N-representability conditions beyond T1 and T2: H₅⁻ as a flat ring with equal angles and spacing 2.35 Å

H₅⁻, as a flat ring with equal angles and spacing 2.35 Å. We keep all 6 electrons, in 5 delocalized RHF/cc-pVDZ orbitals, named by their main parts. Filled in the mean field: 1 = s(H1) + s(H2) + s(H3) + s(H4) + s(H5), 2 = s(H1) − s(H3) − s(H4), 3 = s(H2) + s(H3) − s(H4) − s(H5). Empty: 4 = s(H2) − s(H3) + s(H4) − s(H5), 5 = s(H1) − s(H2) − s(H5).

H = Σ h_pq E_pq + ½ Σ (pq|rs)(E_pq E_rs − δ_qr E_ps), where E_pq = a_p†a_q + b_p†b_q, and a and b annihilate up and down electrons. Our bounds are for this finite model, defined by these rounded integrals, with h_pq = h_qp, (pq|rs) = (qp|rs) = (rs|pq) and all others zero. All energies are in millihartree.
h11 = −1280, h22 = −1223, h33 = −1223, h44 = −1164, h55 = −1164
(11|11) = 255, (11|22) = 252, (11|33) = 252, (11|44) = 266, (11|55) = 267, (22|22) = 280, (22|33) = 222, (22|44) = 267, (22|55) = 267, (33|33) = 280, (33|44) = 267, (33|55) = 267, (44|44) = 357, (44|55) = 227, (55|55) = 357
(12|12) = 92, (13|13) = 92, (14|14) = 64, (15|15) = 64, (23|23) = 29, (24|24) = 83, (25|25) = 83, (34|34) = 83, (35|35) = 83, (45|45) = 65
(22|15) = 42, (22|25) = 29, (22|34) = −29, (33|15) = −42, (33|25) = −29, (33|34) = 29, (44|12) = −74, (44|25) = −57, (44|34) = −57, (55|12) = 74, (55|25) = 57, (55|34) = 57
(12|25) = 66, (12|34) = 66, (13|24) = 66, (13|35) = −66, (13|45) = −74, (14|23) = 42, (14|24) = −45, (14|35) = −45, (15|25) = 45, (15|34) = −45, (23|24) = −29, (23|35) = −29, (24|35) = −17, (24|45) = −57, (25|34) = 17, (35|45) = 57

We want a narrow window on the energy E of the lowest singlet. What should we reach for if even the three-index conditions T1 and T2 aren't enough? The variational 2-RDM (two-electron reduced density matrix) lower bound, or bootstrap, is a semidefinite program. Its unknowns are the one- and two-body moments (expectation values), and it minimizes ⟨H⟩ under conditions that the true state meets. The moments that it finds, the minimizer, need not be those of any state. They can be taken real, and averaged over spin rotations and the changes of orbitals' signs that leave H unchanged. We start with the sum rules ⟨N⟩ = 6, ⟨E_pq N⟩ = 6⟨E_pq⟩ and ⟨S²⟩ = 0, and with ⟨O†O⟩ ≥ 0 for every O that removes two electrons (the P condition), adds two (Q) or moves one (G). Once we have added the three-index conditions, we set a target for the gap. At each step we try several further conditions, and keep the cheapest that meets the target, or else the cheapest that gains at least two thirds as much as the best.

For orbital 1, say, n1 = E11, m1 = 2 − n1, and S1 is its spin. A configuration lists the number of electrons in each orbital. The upper bound comes from a trial state, here the lowest singlet eigenvector, at −4304.425. Its main configurations, with their weights rounded down, are 22200 69.8%, 12111 7.2%, 11220 3.6%, 11202 3.6%, 20220 2.3%, 22020 2.3%. Numbers are computed in floating point unless they are called proved. Proved bounds are rounded outwards. Unproved energies and gains can be off by 1 in their last digit, as we round them so that they add up. Working uses the printed numbers, an expectation value given without working uses the unrounded moments, and a 0 may be a small number rounded.

P, Q and G give −4328.630, which leaves a gap of 24.205. We show a few of the moments, rounded, in units of 10⁻³. We mostly pick ones that differ a lot from the trial state's.
moment | meaning | trial state | minimizer
m2 | holes in orbital 2 | 205 | 296
m3 | holes in orbital 3 | 205 | 296
m2m3 | holes in orbital 2 times holes in orbital 3 | 41 | 168
m2n4 | holes in orbital 2 times electrons in orbital 4 | 230 | 408
m3n4 | holes in orbital 3 times electrons in orbital 4 | 230 | 407
m3n5 | holes in orbital 3 times electrons in orbital 5 | 228 | 404
n4n5 | electrons in orbital 4 times electrons in orbital 5 | 157 | 350
Against the trial state, the minimizer changes the terms of H that move no electrons by +17.97. Among the others, it saves most on moving an electron from orbital 3 to orbital 4 (−16.11), then an electron from orbital 2 to orbital 5 (−16.05), then a pair from orbital 3 to orbital 4 (−7.88).
With K = n4 + n5 electrons excited, ⟨K(K − 1)⟩/⟨K⟩ would be 1 for double excitations alone. It is 1.22 in the trial state and 1.66 in the minimizer, whose excitations come in larger bunches.

Erdahl's T1 condition is ⟨O†O + OO†⟩ ≥ 0 for any sum O of products of three annihilators. The three-body terms cancel. T2 is like T1, but for products of a creator followed by two annihilators. The negative eigenvalues of the whole T1 matrix, over spin orbitals, add up to −669 in those units, with most weight on products of the orbitals 234 (11%), 245 (10%), 345 (9%) and 235 (8%). Those of T2 add up to −3441, led by 3†24 (4%), 2†34 (4%), 2†35 (4%) and 3†25 (4%).

T2′ extends T2 by letting each of its two squares add its own single annihilators, on any of the same orbitals, to O.
Adding all of T1, which costs 875, leaves 2.993. Adding all of T2′ as well, which costs 10455, leaves 0.732.

Step 1. Together they give −4305.157, which leaves a gap of 0.732. We set a target of 0.03. The unit is now 10⁻⁴.
moment | meaning | trial state | minimizer
m1m2 | holes in orbital 1 times holes in orbital 2 | 954 | 868
m1m3 | holes in orbital 1 times holes in orbital 3 | 954 | 868
m2m3 | holes in orbital 2 times holes in orbital 3 | 412 | 534
E12E43 | electrons from orbital 2 to orbital 1 and from orbital 3 to orbital 4 | 19 | −10
E42E53 | electrons from orbital 2 to orbital 4 and from orbital 3 to orbital 5 | 1861 | 2012
Against the trial state, the minimizer changes the terms of H that move no electrons by +2.52. Among the others, it saves most on moving two electrons from orbitals 2 and 3 to orbitals 4 and 5 (−1.02), then two electrons from orbitals 2 and 3 to orbitals 1 and 4 (−0.77), then an electron from orbital 3 to orbital 4 (−0.71).

We can ask that a few orbitals have a positive reduced density matrix, with only the electron numbers and spins that the other orbitals can complete. Its higher moments are new unknowns, shared with any other condition on those orbitals.
A condition's cost is its number of Lagrange multipliers: one for an equation or inequality, and r(r + 1)/2 for each spin block with r rows, which makes 1000 for P, Q and G. Its least eigenvalue is that of its matrix at the current minimizer, in the moments' units, with a row for each distinct product of operators. Its gain is the rise in the bound when we add it and solve again. A density matrix has a row for each allowed state. Higher moments are chosen to make the least eigenvalue as large as possible, even where kept conditions share them.
To search for good orbitals for a type and size of condition, we find its least eigenvalue on up to 20 sets, and try those where it is lowest.
condition | cost | least eigenvalue | gain
density matrix of {1,4,5} | 91 | −1.3 | 0.036
density matrix of {1,2,3,4} | 475 | −0.60 | 0.063
density matrix of {1,2,4,5} | 475 | −0.84 | 0.117
density matrix of {1,3,4,5} | 475 | −0.83 | 0.075
density matrices of all triples | 910 | −1.3 | 0.063
We keep the density matrix of {1,2,4,5}, and the gap falls to 0.615.

Step 2.
moment | meaning | trial state | minimizer
m2 | holes in orbital 2 | 2045 | 2103
m3 | holes in orbital 3 | 2045 | 2104
m2m3 | holes in orbital 2 times holes in orbital 3 | 412 | 514
E43 | an electron from orbital 3 to orbital 4 | 0 | 5
E42E53 | electrons from orbital 2 to orbital 4 and from orbital 3 to orbital 5 | 1861 | 1998

The Brillouin conditions are ⟨[H, E_pq]⟩ = 0, which holds in any eigenstate.
condition | cost | least eigenvalue | gain
Brillouin conditions | 10 | – | 0.000
density matrix of {3,4,5} | 91 | 2.7 | 0.000
density matrix of {1,2,3,4} | 475 | −0.56 | 0.092
density matrix of {1,3,4,5} | 475 | −0.33 | 0.087
density matrix of {2,3,4,5} | 475 | −0.45 | 0.123
The last addition has raised the gain of the density matrix of {1,2,3,4} from 0.063 to 0.092. We keep the density matrix of {2,3,4,5}, and the gap falls to 0.492.

Step 3.
moment | meaning | trial state | minimizer
m3 | holes in orbital 3 | 2045 | 2103
m2m3 | holes in orbital 2 times holes in orbital 3 | 412 | 512
S1·S4 | spin correlation of orbital 1 and orbital 4 | −16 | −28
S1·S5 | spin correlation of orbital 1 and orbital 5 | −15 | −30
E51 | an electron from orbital 1 to orbital 5 | 0 | 10

condition | cost | least eigenvalue | gain
density matrix of {1,2,3} | 91 | 5.4 | 0.000
density matrix of {1,2,3,4} | 475 | −0.42 | 0.257
density matrix of {1,2,3,5} | 475 | 0.02 | 0.108
density matrix of {1,3,4,5} | 475 | −0.40 | 0.156
The last addition has raised the gain of the density matrix of {1,2,3,4} from 0.092 to 0.257. We keep the density matrix of {1,2,3,4}, and the gap falls to 0.235.

Step 4. The unit is now 10⁻⁵.
moment | meaning | trial state | minimizer
S1·S4 | spin correlation of orbital 1 and orbital 4 | −163 | −305
S1·S5 | spin correlation of orbital 1 and orbital 5 | −145 | −268
S3·S5 | spin correlation of orbital 3 and orbital 5 | −699 | −822
E51 | an electron from orbital 1 to orbital 5 | 0 | 222
E12E43 | electrons from orbital 2 to orbital 1 and from orbital 3 to orbital 4 | 194 | −3
Against the trial state, the minimizer changes the terms of H that move no electrons by +1.729. Among the others, it saves most on moving an electron from orbital 1 to orbital 5 (−0.617), then two electrons from orbitals 2 and 3 to orbitals 1 and 4 (−0.493), then an electron from orbital 2 to orbital 5 (−0.491).

condition | cost | least eigenvalue | gain
density matrix of {1,3,5} | 91 | 71 | 0.000
density matrix of {1,2,3,5} | 475 | 0.26 | 0.097
density matrix of {1,3,4,5} | 475 | −3.0 | 0.229
The last addition has raised the gain of the density matrix of {1,3,4,5} from 0.156 to 0.229. We keep the density matrix of {1,3,4,5}, and the gap falls to 0.006.

These four additions cost 1900, and meet the target. Leaving out each addition in turn would lose 0.209, 0.333, 0.330 and 0.229. With our additions but without T2′, the gap would be 0.006.

For the conditions that we kept, the Lagrange multipliers write H as a constant plus terms with nonnegative expectation values (a sum-of-squares certificate, too long to print). Rounding them and the trial state, checking in exact arithmetic and rounding the result outwards proves −4304.431 ≤ E ≤ −4304.424.
Evaluating the certificate in the trial state shows where the remaining gap is, rounded so as to add up: 0.003 in Q, 0.002 in all of T1 and 0.001 in the density matrix of {1,2,3,4}. The other conditions have under 0.001 each.